Is there a gap in a chain of 3 species with biased exchange?

Each site of an infinite chain has the states |0⟩, |1⟩, |2⟩, and H = Σhᵢ, where hᵢ acts on 2 consecutive sites as P₁ + P₂ + P₃ + (1/2)P₄, with orthogonal projectors on
P₁: |01⟩ − 4|10⟩
P₂: |02⟩ − 4|20⟩
P₃: |12⟩ − 2|21⟩
P₄: |11⟩
Bound Δ, the infimum of the positive spectrum over all finite defects and domain walls between zero-energy states.

All bounds are rounded outwards (lower ones down, upper ones up). The percentage after “at least” comes from the printed bounds, and is rounded down.

The moves conserve the counts N(1) and N(2). Up to period 3, the repeating patterns on which no term acts are 0 and 2.

Upper bounds. H maps a finite defect in such patterns only to other shapes and positions of it, and any positive level among these is at least Δ (z is the Bloch phase per step, tried at ±1). A search of hundreds of defects for low levels gave these examples:
- …000 1 000… only hops, in steps of 1. On it 17H = 17 − 4z − 4z⁻¹. At z = 1 this is 9/17.
- …222 1 222… only hops, in steps of 1. On it 5H = 5 − 2z − 2z⁻¹. At z = 1 this is 1/5.

On 3 sites, h₁+h₂ splits the strings on which it acts into connected classes:
001 010 100 (and 2 more with this spectrum): [[1,−4,0], [−4,17,−4], [0,−4,16]]/17, eigenvalues 0, 13/17, 21/17
011 101 110: [[19,−8,0], [−8,34,−8], [0,−8,49]]/34, characteristic polynomial (x − 1)(1156x² − 2312x + 803), eigenvalues (34 − √353)/34, 1, (34 + √353)/34
012 021 102 120 201 210: [[22,−34,−20,0,0,0], [−34,73,0,0,−20,0], [−20,0,85,−20,0,0], [0,0,−20,97,0,−34], [0,−20,0,0,85,−20], [0,0,0,−34,−20,148]]/85, eigenvalues 0, 13/17 (×2), 21/17 (×2), 2
111: 1
112 121 211: [[7,−4,0], [−4,10,−4], [0,−4,13]]/10, characteristic polynomial (x − 1)(100x² − 200x + 59), eigenvalues (10 − √41)/10, 1, (10 + √41)/10
122 212 221: [[1,−2,0], [−2,5,−2], [0,−2,4]]/5, eigenvalues 0, 3/5, 7/5

Lower bounds. Let εₘ be the least nonzero level of m consecutive terms with open ends. Terms more than 1 apart commute, so their products are ≥ 0, and ‖h‖ ≤ 1. Squaring the block and adding its translates, as Knabe did, then gives Δ ≥ (mεₘ − 1)/(m − 1). Gosset and Mozgunov's weights j(m + 1 − j) on the terms give (28/27)(ε₆ − 3/28) at m = 6. A semidefinite program also finds a γ for which H² − γH splits into positive m-term pieces and positive distant products, so Δ ≥ γ.
m | largest matrix | εₘ ≥ | in the class of | Knabe | Gosset–Mozgunov | unknowns in the program | γ | seconds
2 | 6 | 0.3596 | 112 | none | none | 4 | 0.199999 | 0.04
3 | 12 | 0.3014 | 1122 | none | 0.00194 | – | not run | 0.01
4 | 30 | 0.2711 | 11222 | 0.0281 | 0.0846 | – | not run | 0.02
5 | 90 | 0.2532 | 112222 | 0.0665 | 0.120 | – | not run | 0.05
6 | 210 | 0.2415 | 1122222 | 0.0898 | 0.139 | – | not run | 0.2

A short certificate, checked exactly, is M = {h₁,h₂} + ΣᵢΣ_P aᵢ(P) g(P) Pᵢ ≥ 0, where h = Σg(P) P:
projector | g | a₁, a₂ | g − Σa
P₁ | 1 | 2/3, 2/15 | 1/5
P₂ | 1 | 1/2, 3/10 | 1/5
P₃ | 1 | 2/5, 2/5 | 1/5
P₄ | 1/2 | 1/4, 1/20 | 1/5
The anticommutators have total weight 1 at distance 1, as in H², and farther terms commute and have products ≥ 0. So the translates of M add up to at most H² − (1/5)H, and Δ ≥ 1/5. On each class of connected states on which a term acts, M is
001 010 100: [[34,−196,240], [−196,1194,−1640], [240,−1640,2720]]/4335, eigenvalues 0, 0.0362, 0.875
002 020 200 (and 1 more with this spectrum): [[51,−244,160], [−244,1221,−980], [160,−980,1360]]/2890, eigenvalues 0, 0.112, 0.799
011 101 110: eigenvalues 0.00329, 0.627, 1.43
012 021 102 120 201 210: eigenvalues 0, 0.116, 0.170, 0.831, 0.926, …
111: 13/20
112 121 211: [[81,−88,32], [−88,144,−136], [32,−136,229]]/200, characteristic polynomial 8000x³ − 18160x² + 7185x − 18, eigenvalues 0.00252, 0.507, 1.76
122 212 221: [[2,−6,4], [−6,18,−12], [4,−12,8]]/25, eigenvalues 0 (×2), 28/25

The certificate meets the last defect's level, so Δ = 1/5 exactly. The level ε₆ exceeds Δ by at least 20%.